Power iteration with two-sided bounds for hard-core bosons on a graph of six sites and ten bonds

The bonds ⟨ij⟩ are 1–2, 2–3, 2–4, 2–5, 2–6, 3–5, 3–6, 4–5, 4–6, 5–6. N bosons, at most one to a site, have H = Σ [V nᵢnⱼ − t(bᵢ†bⱼ + bⱼ†bᵢ)]. Enclose the lowest eigenvalue E₀ for
  (a) N = 4; t = 1; V = −2
  (b) N = 4; t = 3; V = −4
  (c) N = 4; t = 1; V = −1

Bounds are rounded outwards (lower ones down, upper ones up). Percentages come from the rounded numbers as printed.

(a) No off-diagonal element is positive, so by Perron–Frobenius some ground state is nonnegative and has every symmetry. Up to the site permutations (3 4) and (5 6), the amplitudes (with their weights) are ψ₁ on 111100 (1), ψ₂ on 111010 (4), ψ₃ on 110011 (1), ψ₄ on 101110 (2), ψ₅ on 101011 (2), ψ₆ on 011110 (2), ψ₇ on 011011 (2), ψ₈ on 001111 (1). The weight w counts the configurations that share an amplitude. H is symmetric for the squared norm Σ wψ², and ⟨H⟩ = Σ wψ(Hψ)/Σ wψ². On the amplitudes, H acts as
  (Hψ)₁ = −6ψ₁ − 4ψ₂ − 2ψ₄
  (Hψ)₂ = −ψ₁ − 9ψ₂ − ψ₃ − ψ₄ − ψ₅
  (Hψ)₃ = −4ψ₂ − 8ψ₃ − 2ψ₅
  (Hψ)₄ = −ψ₁ − 2ψ₂ − 5ψ₄ − 2ψ₅ − ψ₆
  (Hψ)₅ = −2ψ₂ − ψ₃ − 2ψ₄ − 6ψ₅ − ψ₇
  (Hψ)₆ = −ψ₄ − 11ψ₆ − 2ψ₇ − ψ₈
  (Hψ)₇ = −ψ₅ − 2ψ₆ − 12ψ₇ − ψ₈
  (Hψ)₈ = −2ψ₆ − 2ψ₇ − 10ψ₈

For any positive ψ, E₀ lies between the least and the greatest ratio Hψ/ψ (Collatz–Wielandt), taken entry by entry. A well-chosen constant minus H amplifies the ground state, at least for the first few steps. Apply −8 − H repeatedly, removing common factors. Each row gives valid bounds, rounded outwards, with the first entry that sets each, and the best are kept:
ψ | Hψ | least ratio | greatest ratio
(1, 1, 1, 1, 1, 1, 1, 1) | (−12, −13, −14, −11, −12, −15, −16, −14) | −16.0000 (ψ₇) | −11.0000 (ψ₄)
(4, 5, 6, 3, 4, 7, 8, 6) | (−50, −62, −76, −44, −54, −102, −120, −90) | −15.0000 (ψ₇) | −12.4000 (ψ₂)
(9, 11, 14, 10, 11, 23, 28, 21) | (−118, −143, −178, −126, −150, −340, −414, −312) | −14.8572 (ψ₈) | −12.6000 (ψ₄)
(46, 55, 66, 46, 62, 156, 190, 144) | (−588, −715, −872, −666, −830, −2286, −2798, −2132) | −14.8056 (ψ₈) | −12.7826 (ψ₁)
The last ψ has ⟨H⟩ = (−27048 − 157300 − 57552 − 61272 − 102920 − 713232 − 1063240 − 307008)/(2116 + 12100 + 4356 + 4232 + 7688 + 48672 + 72200 + 20736) ≤ −14.4658.

Hence −14.8056 ≤ E₀ ≤ −14.4658, a gap of 14% of the trial energy's depth below the best unsymmetrized configuration (at −12). Numerically (uncertified) E₀ ≈ −14.6058, so the lower bound has 59% of the slack.

(b) Now
  (Hψ)₁ = −12ψ₁ − 12ψ₂ − 6ψ₄
  (Hψ)₂ = −3ψ₁ − 19ψ₂ − 3ψ₃ − 3ψ₄ − 3ψ₅
  (Hψ)₃ = −12ψ₂ − 16ψ₃ − 6ψ₅
  (Hψ)₄ = −3ψ₁ − 6ψ₂ − 11ψ₄ − 6ψ₅ − 3ψ₆
  (Hψ)₅ = −6ψ₂ − 3ψ₃ − 6ψ₄ − 12ψ₅ − 3ψ₇
  (Hψ)₆ = −3ψ₄ − 23ψ₆ − 6ψ₇ − 3ψ₈
  (Hψ)₇ = −3ψ₅ − 6ψ₆ − 24ψ₇ − 3ψ₈
  (Hψ)₈ = −6ψ₆ − 6ψ₇ − 20ψ₈

Apply −19 − H repeatedly:
ψ | Hψ | least ratio | greatest ratio
(1, 1, 1, 1, 1, 1, 1, 1) | (−30, −31, −34, −29, −30, −35, −36, −32) | −36.0000 (ψ₇) | −29.0000 (ψ₄)
(11, 12, 15, 10, 11, 16, 17, 13) | (−336, −369, −450, −329, −360, −539, −576, −458) | −35.2308 (ψ₈) | −30.0000 (ψ₃)
(127, 141, 165, 139, 151, 235, 253, 211) | (−4050, −4425, −5238, −4367, −4746, −7973, −8568, −7148) | −33.9277 (ψ₆) | −31.3829 (ψ₂)
The last ψ has ⟨H⟩ = −16112584/490111 ≤ −32.8753.

Hence −33.9277 ≤ E₀ ≤ −32.8753, a gap of 12% of the trial energy's depth below the best unsymmetrized configuration (at −24). Numerically E₀ ≈ −33.2525, so the lower bound has 64% of the slack.

(c) Now
  (Hψ)₁ = −3ψ₁ − 4ψ₂ − 2ψ₄
  (Hψ)₂ = −ψ₁ − 5ψ₂ − ψ₃ − ψ₄ − ψ₅
  (Hψ)₃ = −4ψ₂ − 4ψ₃ − 2ψ₅
  (Hψ)₄ = −ψ₁ − 2ψ₂ − 3ψ₄ − 2ψ₅ − ψ₆
  (Hψ)₅ = −2ψ₂ − ψ₃ − 2ψ₄ − 3ψ₅ − ψ₇
  (Hψ)₆ = −ψ₄ − 6ψ₆ − 2ψ₇ − ψ₈
  (Hψ)₇ = −ψ₅ − 2ψ₆ − 6ψ₇ − ψ₈
  (Hψ)₈ = −2ψ₆ − 2ψ₇ − 5ψ₈

Apply −5 − H repeatedly:
ψ | Hψ | least ratio | greatest ratio
(1, 1, 1, 1, 1, 1, 1, 1) | (−9, −9, −10, −9, −9, −10, −10, −9) | −10.0000 (ψ₃) | −9.0000 (ψ₁)
(4, 4, 5, 4, 4, 5, 5, 4) | (−36, −37, −44, −37, −38, −48, −48, −40) | −10.0000 (ψ₈) | −8.8000 (ψ₃)
(16, 17, 19, 17, 18, 23, 23, 20) | (−150, −155, −180, −160, −164, −221, −222, −192) | −9.6522 (ψ₇) | −9.1111 (ψ₅)
(70, 70, 85, 75, 74, 106, 107, 92) | (−640, −654, −768, −689, −704, −1017, −1020, −886) | −9.6305 (ψ₈) | −9.0352 (ψ₃)
(290, 304, 343, 314, 334, 487, 485, 426) | (−2714, −2801, −3256, −2995, −3066, −4632, −4644, −4074) | −9.5753 (ψ₇) | −9.1796 (ψ₅)
The last ψ has ⟨H⟩ = −19990604/2117981 ≤ −9.4385.

Hence −9.5753 ≤ E₀ ≤ −9.4385, a gap of 4.0% of the trial energy's depth below the best unsymmetrized configuration (at −6). Numerically E₀ ≈ −9.4530, so the lower bound has 89% of the slack.